Exactly solvable pieces for the SU(3) Heisenberg model on the rectangular lattice, J = (1, 2/3)

SU(3) spins, each with three colours, sit on the infinite rectangular lattice (a square lattice of coupled chains). Its 2D cell has one site (A), and A(1,0) is A shifted by (1,0) cells. Each cell's two bonds form two symmetry classes:
class 1, J₁ = 1: A–A(1,0) (making chains)
class 2, J₂ = 2/3: A–A(0,1) (making chains)
H = Σ J Pᵢⱼ counts each bond once, and Pᵢⱼ swaps two sites' colours. Bound the ground-state energy per site, e.

Decimal bounds are rounded outwards (lower ones down, upper ones up). Gaps and percentages come from the printed numbers.

Let pₖ be the mean of ⟨P⟩ over class k. The classes have 1 and 1 bonds per site, so e = p₁ + (2/3)p₂. An operator inequality on a small piece, averaged over its symmetry copies, constrains p₁ and p₂ in any state. Minimizing e under such constraints gives a lower bound. A piece's sites are numbered as listed. The sum C of all swaps within a set equals Σ (column − row) over the boxes of its Young diagram, which has at most three rows, and subsets' diagrams combine by the Littlewood–Richardson rule. Diagrams are given by row lengths, in the order of the C terms.

Single bonds allow −1 ≤ p₁, p₂ ≤ 1, so e ≥ −5/3, with the optimum p = (−1, −1).

Stars.
(a) On the three-arm star {A, A(1,0), A(−1,0), A(0,1)}, P₁₂+P₁₃+P₁₄ = C(1…4) − C(2…4) has minimum −2, at [2,1,1] [2,1] (C = −2, 0), and next −1, at [3,1] [3] (C = 2, 3). Its bonds 1–2, 1–3 (class 1) and 1–4 (class 2) give 2p₁ + p₂ ≥ −2, which the last optimum's −3 violates.
(b) On the four-arm star {A, A(1,0), A(−1,0), A(0,1), A(0,−1)}, P₁₂+P₁₃+P₁₄+P₁₅ = C(1…5) − C(2…5) has minimum −2, at [2,2,1] [2,2] (C = −2, 0) and [3,1,1] [3,1] (C = 0, 2), and next −1, at [4,1] [4] (C = 5, 6). Its bonds 1–2, 1–3 (class 1) and 1–4, 1–5 (class 2) give 2p₁ + 2p₂ ≥ −2, which the last optimum's −4 violates.
By (a) and (b), e = (1/3)(2p₁ + p₂) + (1/6)(2p₁ + 2p₂) ≥ −2/3 − 1/3 = −1, now at p = (−1, 0).

Complete multipartite pieces.
(c) On the square {A, A(1,1), A(1,0), A(0,1)} (opposite corners first), P₁₃+P₁₄+P₂₃+P₂₄ = C(1…4) − C(3,4) − C(1,2) has minimum −2, at [2,1,1] [2] [1,1] (C = −2, 1, −1) and [2,2] [2] [2] (C = 0, 1, 1), up to swapping like groups of sites, and next 0, for example at [2,1,1] [1,1] [1,1] (C = −2, −1, −1). Its bonds 1–3, 2–4 (class 1) and 1–4, 2–3 (class 2) give 2p₁ + 2p₂ ≥ −2, which the last optimum's −2 just meets.
They gain nothing, as p = (−1, 0) still satisfies the one inequality kept for these pieces.

Trial states give upper bounds.
A group of n sites, antisymmetrized in n colours, has P = −1 inside. Between groups of n and m sites with s colours in common, ⟨P⟩ = s/(nm).
Colour {A, A(1,0)} with 1,2 and {A(0,1)} with 3, and repeat by (1,1) and (1,−2). Then p₁ = (−1 + 2 × 0)/3 = −1/3 and p₂ = (2 × 0 + 1/2)/3 = 1/6, so e ≤ −2/9 < −0.2222.
Colour {A, A(1,0), A(−1,0)} with 1,2,3, and repeat by (1,1) and (1,−2). Then p₁ = (2 × (−1) + 1/3)/3 = −5/9 and p₂ = 1/3, so e ≤ −1/3 < −0.3333.
Random colours have e = 5/9, and the second state gains 8/9 on that.

Each row keeps the pieces above it, except in the last column. Gaps run from the exact fractions above to the −1/3 of the second state, relative to that gain.
pieces added | inequalities kept for these pieces (the strongest for each left side) | e ≥ | gap | e ≥ from these and single bonds
single bonds | 4 | −1.6667 | 150% | −1.6667
stars | 5 | −1.0000 | 75% | −1.0000
complete multipartite pieces | 1 | −1.0000 | 75% | −1.0000
The last column also rests on:
  for complete multipartite pieces, e = (1/3)p₁ + (1/3)(2p₁ + 2p₂) ≥ −1/3 − 2/3 = −1
Of the inequalities kept in all rows together, three aren't printed above, as no bound in the table needs them.

So −1.0000 ≤ e ≤ −0.3333. The second state leaves slack 11/9 in (a) and 14/9 in (b). Multiplied by 1/3 and 1/6, that is 61% and 39% of the gap of 2/3. With e ≤ −1/3, the inequalities above force p₁ ≤ 0.334.

Varying J₂ alone needs no new inequality. The bound is then a broken line:
J₂ | optimal p | e ≥
0 to 1 | (−1, 0) | −1
1 to 2 | (0, −1) | −J₂